A dilute two-dimensional Bose gas with a hard core and one repulsive step

Spinless bosons fill the plane, with ħ = mass = 1 and a pair potential v(r) that is infinite for r < 0.4, 2.25 up to r = 1 and 0 beyond. We bound the ground-state energy per particle, e, in the thermodynamic limit, at the densities n = 0.00001, n = 2×10⁻¹², n = 10⁻¹⁶ and n = 5×10⁻⁴⁹.

Bounds on e are rounded outwards (lower ones down, upper ones up), and the gaps between them come from the printed numbers. Each k² is rounded down.

Solve ∇²f = vf outwards, with I₀(κr) and K₀(κr), κ = √v: κ = 1.5 gives f′/f = 1.528 at r = 1. Matching ln(r/a) gives the scattering length a = exp(−1/1.528) = 0.5197. Energies marked * are in units of the dilute limit, 2πn/|ln na²|.

Dyson's lemma. If −∇²f + vf = k²f has f > 0 and f′ ≥ 0 up to R, then integrating along rays in the other particles' Voronoi cells gives H ≥ k²X/2, where X counts the particles with a neighbour within R. The others form a packing, so their share is at most 2/(√3 nR²) (Thue), and e ≥ k²(1 − share)/2.

From above, take such an f with f′(b) just above 0, scaled to 1 from b on. Its product over pairs has e = (n/2)∫g(v − ½∇²ln f) (Jackson–Feenberg). The bracket is nonnegative, and as f ≤ 1 the pair distribution obeys g ≤ f²/(1 − h)², with h = n∫(1 − f²). So e ≤ e₂/(1 − h)², where e₂ = (n/2)∫(f′² + vf²).

Quantity | n = 0.00001 | n = 2×10⁻¹² | n = 10⁻¹⁶ | n = 5×10⁻⁴⁹
na² | 2.70×10⁻⁶ | 5.40×10⁻¹³ | 2.70×10⁻¹⁷ | 1.35×10⁻⁴⁹
R | 470 | 1.1×10⁶ | 1.5×10⁸ | 2.1×10²⁴
k² | 0.00000148 | 1.19×10⁻¹³ | 4.74×10⁻¹⁸ | 8.11×10⁻⁵¹
packed share | 0.523 | 0.477 | 0.513 | 0.524
e* ≥ | 0.0720 | 0.0699 | 0.0700 | 0.0691
b | 150 | 300000 | 4×10⁷ | 6×10²³
h | 0.06476 | 0.0217 | 0.01403 | 0.00516
e₂* | 1.17760 | 1.0841 | 1.06461 | 1.01997
e* ≤ | 1.3464 | 1.1328 | 1.0952 | 1.0306

Cells (Lieb–Yngvason). In Neumann cells of side ℓ, keep a share η of the kinetic energy, with gap Δ = ηπ²/(2ℓ²), and turn the rest into UX, with U = (1 − η)k²/2. In the constant state |0⟩ of p particles, let q be the chance that a pair is within R, and q₀ ≤ 1 its value without walls. Then ⟨X⟩ ≥ x = p(q/q₀)(1 − (1 − q₀)^(p−1)), and counting pairs gives ⟨X²⟩/⟨X⟩ ≤ w = min(p, p(p − 1)q[2 + (p − 2)(4q₀ + (p − 3)q)]/x). Since X ≥ X|0⟩⟨0|X/⟨X⟩, the cell's energy Eₚ is at least the smaller root of E² − (Δ + Uw)E + ΔUx, and E₁ = 0. If Eₚ ≥ μp − c up to a p at which Eₚ ≥ μp, superadditivity extends that to all p, and e ≥ μ − c/(nℓ²). The tables show a few p, and their x, w and Eₚ* use unrounded inputs.

n = 0.00001: ℓ = 440, R = 140, k² = 0.0000209 and η = 0.6 give Δ* = 3.12, U* = 0.853 and q = 0.2373. Take μ* = 0.2530.
p | 2 | 3 | 5
x | 0.4746 | 1.197 | 2.923
w | 2.000 | 3.000 | 5.000
Eₚ* | 0.2777 | 0.6313 | 1.273
Eₚ* − μ*p | −0.2283 | −0.1277 | 0.008
The worst of all p ≤ 5 is p = 1, so e* ≥ 0.2530 − 0.253/1.936, which certifies 0.122.

n = 2×10⁻¹²: ℓ = 10⁶, R = 330000, k² = 1.45×10⁻¹² and η = 0.44 give Δ* = 4.88, U* = 0.913 and q = 0.2522. Take μ* = 0.3462.
p | 2 | 4 | 6
x | 0.5044 | 2.109 | 3.878
w | 2.000 | 4.000 | 6.000
Eₚ* | 0.3537 | 1.299 | 2.090
Eₚ* − μ*p | −0.3387 | −0.0858 | 0.0128
The worst of all p ≤ 6 is p = 1, so e* ≥ 0.3462 − 0.3462/2, which certifies 0.173.

n = 10⁻¹⁶: ℓ = 1.5×10⁸, R = 4.8×10⁷, k² = 4.93×10⁻¹⁷ and η = 0.37 give Δ* = 4.93, U* = 0.943 and q = 0.2396. Take μ* = 0.3485.
p | 2 | 4 | 6
x | 0.4791 | 2.049 | 3.826
w | 2.000 | 4.000 | 6.000
Eₚ* | 0.3441 | 1.284 | 2.094
Eₚ* − μ*p | −0.3529 | −0.11 | 0.003
The worst of all p ≤ 6 is p = 2, so e* ≥ 0.3485 − 0.3529/2.25, which certifies 0.191.

n = 5×10⁻⁴⁹: ℓ = 2.3×10²⁴, R = 5.8×10²³, k² = 1.08×10⁻⁴⁹ and η = 0.34 give Δ* = 11.4, U* = 1.28 and q = 0.1590. Take μ* = 0.5301.
p | 2 | 3 | 6 | 9
x | 0.3181 | 0.8589 | 3.209 | 5.960
w | 2.000 | 3.000 | 6.000 | 9.000
Eₚ* | 0.3398 | 0.8698 | 2.884 | 4.785
Eₚ* − μ*p | −0.7204 | −0.7205 | −0.2966 | 0.0141
The worst of all p ≤ 9 is p = 3, so e* ≥ 0.5301 − 0.7205/2.645, which certifies 0.257.

Result | n = 0.00001 | n = 2×10⁻¹² | n = 10⁻¹⁶ | n = 5×10⁻⁴⁹
e* ≥, cells reoptimized for Temple's Ux(Δ − Uw)/(Δ − Ux) | 0.0855 | 0.140 | 0.164 | 0.236
best gap/upper bound | 91% | 85% | 83% | 75%